Moment hierarchy for the spin-1 Heisenberg model on a four-coordinated trigonal net, J = (0.3, 1, 1)

Spins 1 sit on an infinite four-coordinated trigonal net. Its 3D cell has twelve sites (A1 to A12), and A11(−1,−1,0) is A11 shifted by (−1,−1,0) cells. Each cell's 24 bonds form three symmetry classes:
class 1, J₁ = 0.3: A1–A2, A3–A5, A4–A11(−1,−1,0), A6–A8, A7–A10, A9–A12 (making dimers)
class 2, J₂ = 1: A1–A7, A2–A10(1,1,1), A3–A8(−1,0,1), A4–A9(−1,0,0), A5–A6, A11–A12(0,0,1) (making dimers)
class 3, J₃ = 1: A1–A3, A1–A11, A2–A4(1,0,0), A2–A5(1,1,0), A3–A4, A5–A11(0,−1,0), A6–A10, A6–A12(0,−1,0), A7–A8(−1,0,0), A7–A12, A8–A9, A9–A10(1,1,0) (making hexagons)
H = Σ J Sᵢ·Sⱼ counts each bond once, with ħ = 1. Bound the ground-state energy per site, e.

Bounds and proved ranges are rounded outwards (lower ends down, upper ends up), and a tiny safety margin can shift even round values. Gaps and percentages come from the printed numbers.

Let c₁, c₂, c₃ be the means of ⟨S·S⟩ over each class. Then e = 0.15 c₁ + 0.5 c₂ + c₃. Squares give a first bound. Their four-spin terms cancel by S×S = iS, and an unbonded pair is given its extreme S·S.
Let S be A1's spin, and L₁ the spin of A2, L₂ the spin of A7 and L₃ the sum over A3, A11. For U = −4.22 S − 0.27 L₁ − L₂ − L₃ + iS×(0.27 L₁ + L₂ + L₃) and V = 4.22 + S·(0.27 L₁ + L₂ + L₃),
  0 ≤ U†·U + V² = 53.4252 + 6.6177 S·L₁ + 22.32 S·L₂ + 22.32 S·L₃ + 0.2187 L₁² + 1.62 L₁·L₂ + 1.62 L₁·L₃ + 3L₂² + 6L₂·L₃ + 3L₃².
On average S·L₁ = c₁, S·L₂ = c₂, S·L₃ = 2c₃, L₁² = 2, L₁·L₂ ≤ 1, L₁·L₃ ≤ 2, L₂² = 2, L₂·L₃ ≤ 2 and L₃² ≤ 6, so 6.6177 c₁ + 22.32 c₂ + 44.64 c₃ ≥ −94.7226.
Multiplying by 0.0224 gives e ≥ −2.12179 + R, with the remainder R = 0.00177 c₁ + 0.00004 c₂ + 0.00007 c₃ (rounded away from zero). Since c₁ ≥ −2, c₂ ≥ −2 and c₃ ≥ −2, R ≥ −0.00376. So e ≥ −2.1256.

Any state bounds e from above. These repeat a unit along the given cell vectors, perhaps with commuting or disjoint gates on top, so that interval arithmetic can evaluate them on the infinite lattice.
optimized unit | repeated by | e ≤
twelve unentangled spins | (1,0,0) (0,1,0) (0,0,1) | −1.65 + 10⁻⁶
twelve spins with 24 commuting gates exp(−iθSᶻSᶻ), one a bond, in local axes | (1,0,0) (0,1,0) (0,0,1) | −1.9018
two 9-site and one 6-site cluster | (1,0,0) (0,1,0) (0,0,2) | −1.8493
two 9-site and one 6-site cluster joined by four 3-site and six 2-site gates | (1,0,0) (0,1,0) (0,0,2) | −1.9291

The matrix ⟨P†Q⟩ over any list of operators is positive semidefinite in every state. A ground state averaged over symmetries keeps its energy, so entries can be equated under translations and 12 point operations, and many vanish or coincide by spin symmetries and time reversal. Optimizing over the remaining entries, or moments, is a semidefinite program, whose dual certificate is verified in interval arithmetic. The list is centred on A1, with 1 included, and reach is the sum of an operator's sites' distances from the centre, in bonds. For example, with A1, A2, A7 as sites 0 to 2, the matrix's real part, summed over components, includes
P \ Q | S₀ | S₁ | S₂ | iS₀×S₁ | iS₀×S₂
S₀ | 2 | c₁ | c₂ | −c₁ | −c₂
S₁ | c₁ | 2 | ⟨S₁·S₂⟩ | c₁ | 0
S₂ | c₂ | ⟨S₁·S₂⟩ | 2 | 0 | c₂
iS₀×S₁ | −c₁ | c₁ | 0 | 4 − c₁ − ⟨(S₀·S₁)²⟩ | 2⟨S₁·S₂⟩ − Re⟨(S₀·S₁)(S₀·S₂)⟩
iS₀×S₂ | −c₂ | 0 | c₂ | 2⟨S₁·S₂⟩ − Re⟨(S₀·S₁)(S₀·S₂)⟩ | 4 − c₂ − ⟨(S₀·S₂)²⟩

rung | operators added (how many) | moments | e ≥ | relative gap to −1.9291 | uncertified c₁, c₂, c₃ | seconds
1 | Sᵢ to reach 1 (5) | 9 | −3.3001 | 71% | −2.00, −2.00, −2.00 | <0.1
2 | Sᵢ to reach 3 (44) | 177 | −3.3001 | 71% | −2.00, −2.00, −2.00 | <0.1
3 | Sᵢ·Sⱼ on bonds to reach 3 (16) | 260 | −3.3001 | 71% | −2.00, −2.00, −2.00 | <0.1
4 | Sᵢ×Sⱼ on bonds to reach 3 (16) | 408 | −2.0328 | 5.4% | −0.93, −1.26, −1.26 | 0.1
5 | rank-2 SᵢSⱼ on bonds to reach 3 (16) | 408 | −2.0328 | 5.4% | −0.93, −1.26, −1.26 | 0.1
6 | products of spins two steps apart to reach 2 (54) | 1056 | −1.9946 | 3.4% | −0.88, −1.24, −1.24 | 0.8
7 | three-spin products to reach 2 (24) | 1293 | −1.9917 | 3.2% | −0.88, −1.24, −1.24 | 1
8 | Sᵢ to reach 4 (96); Sᵢ·Sⱼ on bonds to reach 5 (52); Sᵢ×Sⱼ on bonds to reach 5 (52) | 4388 | −1.9804 | 2.7% | −0.86, −1.23, −1.24 | 25
Rank 2 is the symmetric traceless part of the tensor product, and pairs two steps apart get all three products. Three-spin products live on connected triples, as Sᵢ(Sⱼ·Sₖ) and Sᵢ·(Sⱼ×Sₖ). The levels of a two-arm star require 2c₃ ≥ −3, but rungs 1, 2 and 3 have −4.00, −4.00 and −4.00. Rung 4 has −2.52.

Starting from rung 7's −1.9917, each group of operators is either dropped or extended by one shell, and the extensions' gains were used to choose rung 8:
operators | e ≥ if dropped | next reach (how many) | moments | e ≥ if extended
Sᵢ | −2.1174 | 4 (96) | 2471 | −1.9854
Sᵢ·Sⱼ on bonds | −2.0150 | 5 (52) | 1932 | −1.9916
Sᵢ×Sⱼ on bonds | −2.0638 | 5 (52) | 2571 | −1.9861
rank-2 SᵢSⱼ on bonds | −1.9917 | not run | – | –
products of spins two steps apart | −2.0224 | not run | – | –
three-spin products | −1.9946 | 3 (72) | 2478 | −1.9900
Dropping Sᵢ costs most, 0.1257 or 201% of that rung's gap. Of the extensions that were run, that of Sᵢ gains most, 0.0063 or 10% of that rung's gap.

Rung 8 raises the −2.1256 worked out above to −1.9804, with a separate certificate that isn't printed. So −1.9804 ≤ e ≤ −1.9291, which is 0.2791 to 0.3304 below the unentangled state's −1.65. Quantum Monte Carlo on 768 sites at temperature 1/20 gives an uncertified −1.9462 ± 0.0004, 67% of the way from the lower bound to the upper. Minimizing and maximizing a mean under rung 7 and e ≤ −1.9291 bounds it too.
symmetry-averaged mean | rung 8, uncertified | best trial state | proved range
c₁ | −0.860 | −0.782 | −1.222 to −0.266
c₂ | −1.232 | −1.205 | −1.511 to −0.899
c₃ | −1.235 | −1.209 | −1.361 to −1.046
S·S on A1–A4 (2 steps) | 0.878 | not run | 0.577 to 0.993
S·S on A1–A5 (2 steps) | 0.774 | not run | 0.179 to 0.975
S·S on A1–A9 (3 steps) | −0.789 | not run | −1.225 to −0.039
S·S on A1–A6(0,1,0) (3 steps) | −0.858 | not run | not run
S·S on A1–A10(0,1,0) (4 steps) | 0.835 | not run | not run

At other values of the spin S, rung 7 and a state with commuting gates, its repeating unit and angles chosen afresh for each row, give these bounds, beside the rung's uncertified means, all divided by S²:
S | e/S² ≥ | e/S² ≤ | relative gap | c₁ | c₂ | c₃ | S·S on A1–A4
1/2 | −2.3919 | −2.1891 | 9.3% | −0.69 | −1.52 | −1.53 | 0.76
3/2 | −1.8710 | −1.8139 | 3.1% | −0.93 | −1.15 | −1.15 | 0.92
2 | −1.8132 | −1.7715 | 2.4% | −0.95 | −1.11 | −1.11 | 0.94
5/2 | −1.7794 | −1.7465 | 1.9% | −0.97 | −1.09 | −1.09 | 0.95
3 | −1.7572 | −1.7300 | 1.6% | −0.97 | −1.07 | −1.07 | 0.96